Bound states of a waveguide link with two leads

· · · · A →
· · · B C ·
· D E F · ·
G H I J K L
· M N O · ↓

The lettered columns are 2, 1, 1, 2, 1 and 2 wide, and the rows, from the top, 2, 1, 2, 2 and 2 high. Each arrow continues its row or column to infinity. With hard walls, bound the eigenvalues λₙ of −∇² below the continuum.

Bounds are rounded outwards (lower ones down, upper ones up). Gaps and binding energies come from the printed numbers.

The leads are 2 wide, so the continuum's edge is π²/4 = 2.467401. Hersch's method gives each shared border its own number p, and adds p∫ψ² over that border to the energy on one side and −p∫ψ² on the other, which changes nothing in total. Each piece then separates into intervals with these Robin coefficients at their ends (∞ at walls), and λ₁ is at least the lowest piece's level. The table gives each interval's two coefficients and its ground state, with rounded constants and coordinates measured within the piece, and adds up the exact levels, each rounded down.

piece | x ends: ground state | y ends: ground state | level ≥
A | (∞, 1.33): sin(2.13x) | (−1.96, ∞): sinh(1.96(2−y)) | 4.533 − 3.836 = 0.697
B | (∞, 2.18): sin(1.30x) | (−1.31, ∞): sinh(0.995(1−y)) | 1.694 − 0.990 = 0.704
C | (−2.18, ∞): sinh(2.12(1−x)) | (∞, 1.96): sin(2.28y) | −4.486 + 5.201 = 0.715
D | (∞, −0.67): sin(0.963x) | (−0.64, ∞): sinh(0.471(2−y)) | 0.927 − 0.223 = 0.704
E | (0.67, −0.13): cos(0.618x − 0.83) | (−0.27, ∞): sin(0.561(2−y)) | 0.382 + 0.314 = 0.696
F | (0.13, ∞): sin(0.860(2−x)) | (−0.4, 1.31): sinh(0.208(2−y) + 0.16) | 0.740 − 0.044 = 0.696
G | (∞, −1.34): sinh(1.33x) | (∞, ∞): sin(πy/2) | −1.761 + 2.467 = 0.706
H | (1.34, −0.48): sin(0.410x + 0.30) | (0.69, 0.64): cos(0.735y − 0.75) | 0.168 + 0.540 = 0.708
I | (0.48, 0.01): cos(0.651x − 0.64) | (0.34, 0.27): cos(0.525y − 0.57) | 0.423 + 0.275 = 0.698
J | (−0.01, 1.29): sin(0.569(2−x) + 0.42) | (0.47, 0.4): cos(0.615y − 0.65) | 0.323 + 0.377 = 0.700
K | (−1.29, 0.92): cosh(1.32(1−x) + 0.86) | (∞, ∞): sin(πy/2) | −1.752 + 2.467 = 0.715
L | (−0.92, ∞): sinh(0.864(2−x)) | (1.33, ∞): sin(1.20(2−y)) | −0.746 + 1.447 = 0.701
M | (∞, −0.64): sin(1.00x) | (∞, −0.69): sinh(0.555y) | 1.005 − 0.308 = 0.697
N | (0.64, −0.04): cos(0.690x − 0.75) | (∞, −0.34): sin(0.475y) | 0.476 + 0.225 = 0.701
O | (0.04, ∞): sin(0.810(2−x)) | (∞, −0.47): sin(0.211y) | 0.656 + 0.044 = 0.700

The leads at A and L, with p = −1.33, have π²/4 − 1.33² ≥ 0.698. So λ₁ ≥ 0.696.

Cutting off a lead 1.5 widths down with a Robin wall of coefficient κ leaves a tail that costs at least its threshold minus κ². So λₙ is at least the smaller of that and the cut region's n-th level, which finite elements bound by Lehmann–Goerisch. The same functions, with tails that decay at the rate κ, give upper bounds. Binding is the edge minus the upper bound.

n | κ | lower | upper | binding/edge | gap/binding
1 | 1.311 | 0.747994 | 0.747999 | 69.7% | 0.00029%
2 | 0.919 | 1.62258 | 1.62260 | 34.2% | 0.0024%
3 | 0.6867 | 1.99559 | 1.99566 | 19.1% | 0.015%
4 | 0.303 | 2.37549 | 2.37556 | 3.72% | 0.076%

Neumann cuts at the arrows' tails leave level 5 at or above 2.718, so exactly four levels lie below the edge. The maps give the trial probabilities in percent (uncertified), with the sign of ψ, or ± where both signs matter.

n = 1, with under 1% in the leads:
 ·  ·  ·  · <1  ·
 ·  ·  · <1 <1  ·
 ·  2  7 10  ·  ·
 1  8 23 32  1 <1
 ·  2  6  8  ·  ·

n = 2, with under 1% in the leads:
  ·   ·   ·   ·  <1   ·
  ·   ·   ·  +1  <1   ·
  ·  +3 +15 +27   ·   ·
 <1  ±2  ±7  ±9  <1  <1
  ·  −3 −15 −18   ·   ·

n = 3, with 2% in the leads:
  ·   ·   ·   ·  <1   ·
  ·   ·   ·  <1  <1   ·
  ·  −3  −2  +3   ·   ·
 −6 −20 −10 +29 +10  +8
  ·  −2  −1  +4   ·   ·

n = 4, with 35% in the leads:
  ·   ·   ·   ·  <1   ·
  ·   ·   ·  <1  <1   ·
  ·  +1  <1  −4   ·   ·
 +3  +6  +2  ±2  +6 +36
  ·  <1  −1  −4   ·   ·